The equation of state of the Hubbard model on a two-dimensional net with triangles, pentagons, hexagons and four sites per cell

Spin-½ electrons move on an infinite two-dimensional lattice with sites A, B, C and D in each cell. Each cell's bonds, with the far end's cell offset in brackets, are of five types:
  α: A–B, C–A(1,0)
  β: B–D, C–D
  γ: A–A(1,0)
  δ: C–B(1,0)
  ζ: A–D(0,1)
Coordination numbers are 5 for A, and 3 for B, C and D.

  H = −Σ_bonds t T_ij + Σ_sites U d_i,

with T_ij = Σ_σ (c†_iσ c_jσ + h.c.), n_i = n_i↑ + n_i↓ and d_i = n_i↑ n_i↓. Here t = 1 and U = 2. Let e(n) be the ground-state energy per site at n electrons per site. What do bounds on it prove about the chemical potential, the charge gap at n = 3/4 and phase separation?

Bounds are rounded outwards (lower ones down, upper ones up), and the lines' intercepts down. Percentages come from the printed numbers.

Lower bounds come from Anderson's argument. In a symmetry-averaged state equivalent terms have equal means, so one cell of H − μ Σ n_i has the same mean as any cluster operator h with the same total coefficient for each type of term. That mean is at least the lowest level of h over all particle numbers, or the sum of these if several clusters share h. The equivalent sites are B ~ C. The coefficients are optimized on the sites C00 D00 A10 B10 (I) and A00 B00 D01 A10 (II), and then on A00 C00 D00 A10 B10 D10 D11 A20, there with T_ij and S_i·S_j allowed on further pairs (S_i the spin at i), in 6 s a point. Sites are named by position, so B10 is site B of cell (1,0). Upper bounds are from mean-field states or strips in matrix-product states of bond dimension up to 64. The gap between the two is given relative to the energy that the upper bound gains over uncorrelated sites, filled at random so as to minimize just the on-site terms.

At n = 3/4, with sites numbered from 1 as listed, the coefficients on four sites, at μ = −0.06, round to
  h on I = −1.05 T_13 − 0.17 T_34 − 2 T_12 − T_14 + 0.06 d_3 + 3.76 d_1 + 0.23 d_4 + 1.44 d_2 − 0.19 n_3 + 0.33 n_1 − 0.21 n_4 + 0.18 n_2.
  h on II = −0.78 T_12 − T_14 − T_13 + 1.74 d_1 + 0.2 d_4 + 0.01 d_2 + 0.56 d_3 + 0.3 n_1 − 0.05 n_4 − 0.12 n_3.
With 0, 1, 2, … electrons the lowest levels are about 0.00, −2.33, −4.043, −4.052, −4.050, −3.95, −3.61, 0.22, 5.71 on I; 0.00, −1.51, −2.727, −2.730, −2.727, −2.680, −2.42, −0.22, 2.77 on II. The proved minima give e ≥ [−4.0523 − 2.7296 − 0.06 × 3]/4 ≥ −1.741. A separate certificate, not shown, has less rounded coefficients, and its own minima over all particle numbers give −1.740.

The table's other lower bounds, including all those on 8 sites, come from separate certificates that are not shown. Unless stated otherwise, what follows uses the better lower bound in each row. Each certificate holds at every density, as a line of slope μ below e(n).
n | lower bound, 4 sites | lower bound, 8 sites | upper bound | uncorrelated sites | gap | the better bound's line
1/4 | −0.912 | −0.878 | −0.729 | 0 | 20% | −0.308 − 2.28n
1/2 | −1.654 | −1.301 | −1.132 | 0 | 15% | −0.623 − 1.357n
3/4 | −1.740 | −1.516 | −1.266 | 0 | 20% | −1.3 − 0.288n
1 | −1.632 | −1.469 | −1.158 | 0 | 27% | −2.619 + 1.15n
5/4 | −1.222 | −0.967 | −0.663 | 0.500 | 26% | −3.98 + 2.41n
3/2 | −0.373 | −0.240 | 0.027 | 1.000 | 27% | −5.576 + 3.557n
7/4 | 0.727 | 0.789 | 0.885 | 1.500 | 16% | −7.338 + 4.644n
Exactly, e(0) = 0 and e(2) = 2.

Since e is convex, its slopes on either side of n lie between those of any chords to a lower and a higher density. The best chords give:
  n = 1/4: μ ≥ (−0.878 − 0)/0.25 ≥ −3.52 and μ ≤ (−1.132 + 0.878)/0.25 ≤ −1.01
  n = 1/2: μ ≥ (−1.301 + 0.729)/0.25 ≥ −2.29 and μ ≤ (−1.266 + 1.301)/0.25 ≤ 0.14
  n = 3/4: μ ≥ (−1.516 + 1.132)/0.25 ≥ −1.54 and μ ≤ (−1.158 + 1.516)/0.25 ≤ 1.44
  n = 1: μ ≥ (−1.469 + 1.132)/0.5 ≥ −0.68 and μ ≤ (0.027 + 1.469)/0.5 ≤ 3.00
  n = 5/4: μ ≥ (−0.967 + 1.158)/0.25 ≥ 0.76 and μ ≤ (0.885 + 0.967)/0.5 ≤ 3.71
  n = 3/2: μ ≥ (−0.240 + 1.158)/0.5 ≥ 1.83 and μ ≤ (2 + 0.240)/0.5 ≤ 4.48
  n = 7/4: μ ≥ (0.789 − 0.027)/0.25 ≥ 3.04 and μ ≤ (2 − 0.789)/0.25 ≤ 4.85
The charge gap at n = 3/4, the jump of the slope, is at most 1.44 + 1.54 = 2.98. Chords cannot show that it is positive.

If two densities coexist, e is linear between them. That rules out these pairs, and any that enclose them:
  0 and 1/2: mixed with weights 1/2 and 1/2, they have energy at least −0.651, but e(1/4) ≤ −0.729;
  1/4 and 1: mixed with weights 2/3 and 1/3, they have energy at least −1.075, but e(1/2) ≤ −1.132;
  1/2 and 5/4: mixed with weights 1/3 and 2/3, they have energy at least −1.079, but e(1) ≤ −1.158;
  3/4 and 3/2: mixed with weights 2/3 and 1/3, they have energy at least −1.091, but e(1) ≤ −1.158;
  1 and 7/4: mixed with weights 1/3 and 2/3, they have energy at least 0.036, but e(3/2) ≤ 0.027;
  5/4 and 2: mixed with weights 1/3 and 2/3, they have energy at least 1.011, but e(7/4) ≤ 0.885.

At a given μ the density minimizes e − μn. A line a + sn and a trial value Φ of e − μn then require a + (s − μ)n ≤ Φ.
  At μ = −1 the state with n = 1/2 reaches −0.632, so n ≥ (−0.632 + 0.308)/(−2.28 + 1) ≥ 0.25 and n ≤ (−0.632 + 2.619)/(1.15 + 1) ≤ 0.93.
  At μ = 0.5 the state with n = 1 reaches −1.658, so n ≥ (−1.658 + 0.623)/(−1.357 − 0.5) ≥ 0.55 and n ≤ (−1.658 + 3.980)/(2.41 − 0.5) ≤ 1.22.
  At μ = 2 the state with n = 5/4 reaches −3.163, so n ≥ (−3.163 + 1.300)/(−0.288 − 2) ≥ 0.81 and n ≤ (−3.163 + 5.576)/(3.557 − 2) ≤ 1.55.
  At μ = 3.5 the state with n = 7/4 reaches −5.240, so n ≥ (−5.240 + 3.980)/(2.41 − 3.5) ≥ 1.15 and n ≤ (−5.240 + 7.338)/(4.644 − 3.5) ≤ 1.84.